Rotating before bounding: the XY model in a field on a single bond

Each site has a spin ½ with Pauli matrices X, Y, Z, and a string is a product of these. Enclose the lowest eigenvalue E₀ of
  (a) H = −X₁X₂ − 4Y₁Y₂ − 2X₁ − 2X₂
  (b) H = 2X₁X₂ + Y₁Y₂ − Z₁ − Z₂
  (c) H = X₁X₂ + Y₁Y₂ − 3Z₁ − 3Z₂
  (d) H = −X₁X₂ − Y₁Y₂ − X₁ − X₂

Bounds, including intermediate ones, are rounded outwards (lower ones down, upper ones up). Percentages come from the rounded numbers as printed.

(a) A sum Σ aP of mutually anticommuting strings squares to Σ a², so it is at least −√(Σ a²). Splitting the terms into such groups,
  −2X₂ − 4Y₁Y₂ ≥ −√(4 + 16) = −2√5
  −2X₁ − X₁X₂ ≥ −3 (term by term)
and E₀ ≥ −3 − 2√5 ≥ −7.4722.

A unitary U = exp(iθG/2) keeps the spectrum but changes this bound, so G and θ can be chosen to improve it. A string P that anticommutes with G becomes U†PU = cP + i·sPG, where c = cos θ and s = sin θ. G = Y₁Z₂ with c = 0.96, s = 0.28 sends
  −4Y₁Y₂ → −3.84Y₁Y₂ + 1.12X₂, −2X₁ → −1.92X₁ + 0.56Z₁Z₂, −2X₂ → −1.92X₂ − 0.56Y₁Y₂
and gives H′ = −X₁X₂ − 4.4Y₁Y₂ − 0.8X₂ − 1.92X₁ + 0.56Z₁Z₂.

Grouping again,
  −1.92X₁ − 4.4Y₁Y₂ ≥ −4.801
  −0.8X₂ + 0.56Z₁Z₂ ≥ −0.977
  −X₁X₂ ≥ −1
so E₀ ≥ −6.778.

For an upper bound, use the original H and take the state (unnormalized, with Z = 1 on ↑):
  2|↑↑⟩ + 5|↑↓⟩ + 5|↓↑⟩ + 2|↓↓⟩ on sites 1 and 2, with ⟨X₁⟩ = ⟨X₂⟩ = 20/29, ⟨X₁X₂⟩ = 1, ⟨Y₁Y₂⟩ = 21/29
This gives ⟨H⟩ = −1 − 4·(21/29) − 2·(20/29) − 2·(20/29) = −193/29 ≤ −6.6551.

Hence −6.778 ≤ E₀ ≤ −6.6551, a gap of 1.8% of the trial energy's depth below the spectrum's mean (at 0). Numerically (uncertified) E₀ ≈ −6.6569, so the lower bound has 99% of the slack.

(b) Grouping the terms,
  −Z₁ + 2X₁X₂ ≥ −√(1 + 4) = −√5
  −Z₂ + Y₁Y₂ ≥ −√(1 + 1) = −√2
and E₀ ≥ −√2 − √5 ≥ −3.6503.

G = Y₁X₂ with c = 0.6, s = 0.8 sends
  2X₁X₂ → 1.2X₁X₂ − 1.6Z₁, Y₁Y₂ → 0.6Y₁Y₂ + 0.8Z₂, −Z₁ → −0.6Z₁ − 0.8X₁X₂, −Z₂ → −0.6Z₂ + 0.8Y₁Y₂
and gives H′ = 0.4X₁X₂ − 2.2Z₁ + 1.4Y₁Y₂ + 0.2Z₂.

Grouping again,
  −2.2Z₁ + 1.4Y₁Y₂ ≥ −2.608
  0.4X₁X₂ + 0.2Z₂ ≥ −0.448
so E₀ ≥ −3.056.

For an upper bound, use the original H and take the state with X₁X₂ = Y₁Y₂ = −1. Only products of the fixed strings have nonzero means, so ⟨Z₁⟩ = ⟨Z₂⟩ = 0. This gives ⟨H⟩ = 2·(−1) − 1 = −3.

Hence −3.056 ≤ E₀ ≤ −3, a gap of 1.9% of the trial energy's depth below the spectrum's mean (at 0). Numerically E₀ ≈ −3.0000, so the lower bound has all of the slack.

(c) Grouping the terms,
  −3Z₁ + X₁X₂ ≥ −√(9 + 1) = −√10
  −3Z₂ + Y₁Y₂ ≥ −√(9 + 1) = −√10
and E₀ ≥ −2√10 ≥ −6.3246.

G = Y₁X₂ with c = 0.6, s = −0.8 sends
  X₁X₂ → 0.6X₁X₂ + 0.8Z₁, Y₁Y₂ → 0.6Y₁Y₂ − 0.8Z₂, −3Z₁ → −1.8Z₁ + 2.4X₁X₂, −3Z₂ → −1.8Z₂ − 2.4Y₁Y₂
and gives H′ = 3X₁X₂ − Z₁ − 1.8Y₁Y₂ − 2.6Z₂.

Grouping again,
  −Z₁ − 1.8Y₁Y₂ ≥ −2.06
  3X₁X₂ − 2.6Z₂ ≥ −3.97
so E₀ ≥ −6.03.

For an upper bound, use the original H and take the state:
  |↑↑⟩ on sites 1 and 2, with ⟨Z₁⟩ = ⟨Z₂⟩ = 1, ⟨X₁X₂⟩ = ⟨Y₁Y₂⟩ = 0
This gives ⟨H⟩ = −3 − 3 = −6.

Hence −6.03 ≤ E₀ ≤ −6, a gap of 0.50% of the trial energy's depth below the spectrum's mean (at 0). Numerically E₀ ≈ −6.0000, so the lower bound has all of the slack.

(d) Grouping the terms,
  −X₂ − Y₁Y₂ ≥ −√(1 + 1) = −√2
  −X₁ − X₁X₂ ≥ −2 (term by term)
and E₀ ≥ −2 − √2 ≥ −3.4143.

G = Y₁Z₂ with c = 0.6, s = −0.8 sends
  −Y₁Y₂ → −0.6Y₁Y₂ − 0.8X₂, −X₁ → −0.6X₁ − 0.8Z₁Z₂, −X₂ → −0.6X₂ + 0.8Y₁Y₂
and gives H′ = −X₁X₂ + 0.2Y₁Y₂ − 1.4X₂ − 0.6X₁ − 0.8Z₁Z₂.

Grouping again,
  −0.6X₁ + 0.2Y₁Y₂ ≥ −0.633
  −1.4X₂ − 0.8Z₁Z₂ ≥ −1.613
  −X₁X₂ ≥ −1
so E₀ ≥ −3.246.

For an upper bound, use the original H and take the state:
  3|↑↑⟩ + 5|↑↓⟩ + 5|↓↑⟩ + 3|↓↓⟩ on sites 1 and 2, with ⟨X₁⟩ = ⟨X₂⟩ = 15/17, ⟨X₁X₂⟩ = 1, ⟨Y₁Y₂⟩ = 8/17
This gives ⟨H⟩ = −1 − 8/17 − 15/17 − 15/17 = −55/17 ≤ −3.2352.

Hence −3.246 ≤ E₀ ≤ −3.2352, a gap of 0.33% of the trial energy's depth below the spectrum's mean (at 0). Numerically E₀ ≈ −3.2361, so the lower bound has 92% of the slack.